A moment hierarchy for spins 5/2 on a polyhedron of 6 triangles and 6 pentagons

All 14 sites have spin s = 5/2. H = Σ J Sᵢ·Sⱼ over 24 bonds:
J = 1 on the path 1–2–…–14, 1–13, 1–14, 2–8, 3–6, 4–6, 4–14, 5–11, 7–9, 7–10, 9–13, 12–14
It has 7.8×10¹⁰ states and 12 site symmetries. Enclose its ground-state energy E₀.

Bounds are rounded outwards (lower ones down, upper ones up). Gaps and percentages come from the printed bounds.

Luttinger–Tisza. As a matrix, J + diag(μ) ⪰ 0 for μ = 2 on {1,3…10,12,13,14} and 3 on {2,11}. Then H + ½Σ μSᵢ² is a sum of squares, and E₀ ≥ −½Σ μ s(s+1) = −½(12×2×8.75 + 2×3×8.75) ≥ −131.25. With s² instead, unentangled states have ⟨H⟩ ≥ −93.75.

Or split H into solvable pieces and their symmetry images, and add up the minima. S(A) sums the spins on the sites A:
  S₂·S(1,3,8) ≥ −(5/2)×(15/2 + 1) = −21.25; likewise S₁₁·S(5,10,12)
  0.5 S₄·S(3,5,14) ≥ −0.5×(5/2)×(15/2 + 1) = −10.625 [6 images]
  0.25 S(1,13,14)² ≥ 0.25×(1/2)×(3/2) = 0.1875; likewise S(3,4,6)², S(4,5,6)², S(7,8,9)², S(7,9,10)² and S(12,13,14)²
Pairs in several pieces get their full J: 2×0.5 = 1 on 1–13, 4–6, 4–14 (and pairs equivalent by symmetry). Subtract the squares' s(s+1) terms, 4.5×8.75 = 39.375. So E₀ ≥ −2×21.25 − 6×10.625 + 6×0.1875 − 39.375 = −144.5. Luttinger–Tisza's optimum would make S₂·S(1,3,8) ≈ −26.2, below its minimum.

From above, couple spins of sizes a and b to c (a ⊗ b → c), step by step. In a coupled state Sᵢ acts as gᵢS(A) (projection theorem), with g = 1 at first. Joining A to B adds the energy K times the product S(A)·S(B), where K = Σ J gᵢgⱼ over the bonds between them:
  Align S(1,3,8) to 15/2: g = 1/3.
  Align S(4,7,13) to 15/2: g = 1/3.
  Align S(5,10,12) to 15/2: g = 1/3.
  Align S(6,9,14) to 15/2: g = 1/3.
  S(1,3,8) with S₂, 15/2 ⊗ 5/2 → 5: product (30 − 63.75 − 8.75)/2 = −21.25, K = 3×1×(1/3) = 1, energy −21.25; g scales by (63.75 − 21.25)/30 = 17/12 and −5/12.
  S(5,10,12) with S₁₁, 15/2 ⊗ 5/2 → 5: product (30 − 63.75 − 8.75)/2 = −21.25, K = 3×1×(1/3) = 1, energy −21.25; g scales by (63.75 − 21.25)/30 = 17/12 and −5/12.
  S(1,2,3,8) with S(5,10,11,12), 5 ⊗ 5 → 10: product (110 − 30 − 30)/2 = 25, K = 0, energy 0; g scales by 1/2 and 1/2.
  S(4,7,13) with S(6,9,14), 15/2 ⊗ 15/2 → 7: product (56 − 63.75 − 63.75)/2 = −35.75, K = 6×1×(1/3)×(1/3) = 2/3, energy −143/6; g scales by 1/2 and 1/2.
  S(1,2,3,5,8,10,11,12) with S(4,6,7,9,13,14), 10 ⊗ 7 → 3: product (12 − 110 − 56)/2 = −77, K = 12×1×(1/6)×(17/72) = 17/36, energy −1309/36.
So E₀ ≤ −2×21.25 − 143/6 − 1309/36 = −3697/36, with S = 3.

Matrix-product states of spin 1 keeping 10, 30, 100 and 300 multiplets (33 s) certify E₀ ≤ −101.82, −106.32, −107.86 and −108.16. From below, minimize ⟨H⟩ over moments that obey ⟨O†O⟩ ≥ 0 for O in a growing span of operators, and two commutator conditions that any ground state meets. Quadratics are Sᵢ·Sⱼ, Sᵢ×Sⱼ and the symmetric traceless tensors SᵢᵃSⱼᵇ (also with i = j). Gaps are relative to the best trial energy, −108.16:
  the identity and the 14 spins, which is Luttinger–Tisza with the best μ (14 moments, <0.1 s): E₀ ≥ −131.25, gap 21%
  + quadratics on the 24 bonds (134 moments, 0.1 s): E₀ ≥ −112.75, gap 4.2%
  + quadratics on 63 pairs within distance 2 (389 moments, 0.3 s): E₀ ≥ −111.35, gap 2.9%
  + quadratics on all 91 pairs (426 moments, 0.5 s): E₀ ≥ −110.45, gap 2.1%
  + ⟨[H, Sᵢ·Sⱼ×Sₖ]⟩ = 0 (426 moments, 0.3 s): E₀ ≥ −110.36, gap 2.0%
  + ⟨[O†, [H, O]]⟩ ≥ 0 (426 moments, 1 s): E₀ ≥ −110.04, gap 1.7%
  + Sᵢ(Sⱼ·Sₖ) and Sᵢ·Sⱼ×Sₖ on connected sites (1930 moments, 6 s): E₀ ≥ −109.05, gap 0.82%
So −7.790 ≤ E₀/14 ≤ −7.725. Entanglement gains at least −93.75 + 108.16 = 14.41, and the enclosure's width, 0.89, is 6.2% of that.

The quadratics gain 20.8 in reaching −110.45. That bound falls to −113.16 (13% of the gain lost) without Sᵢ·Sⱼ, falls to −127.52 (82% of the gain lost) without Sᵢ×Sⱼ and barely changes without the tensors.

Uncertified mean ⟨Sᵢ·Sⱼ⟩ in the last relaxation (trial state in brackets), for 52 of the 91 pairs:
  distance 1: −6.11 (−6.19) on 6 pairs like 1–2, −4.82 (−4.84) on 12 pairs like 1–13, −0.36 (−0.32) on 3 pairs like 4–6, −4.48 (−4.01) on 3 pairs like 4–14
  distance 2: 3.69 (3.99) on 6 pairs like 1–3, −0.63 (−1.13) on 12 pairs like 1–4, 5.95 (5.97) on 3 pairs like 1–12
  distance 3: 3.39 (3.76) on 6 pairs like 1–5
  distance 4: 5.38 (5.44) on 2–11
The pieces' gap of 34% arises as the trial state's unrounded correlations give S₂·S(1,3,8) ≈ −18.6 against −21.25, 0.5 S₄·S(3,5,14) ≈ −6.8 against −10.625 and 0.25 S(1,13,14)² ≈ 1.6 against 0.1875.

With ⟨H⟩ at most the trial energy, quadratics and commutators certify that in any ground state ⟨Sᵢ·Sⱼ⟩, averaged over the 3 pairs like 4–6, is in [−4.39, 4.08], which leaves its sign open. Likewise S(S+1) ≤ 19.7, so the total spin is at most 3.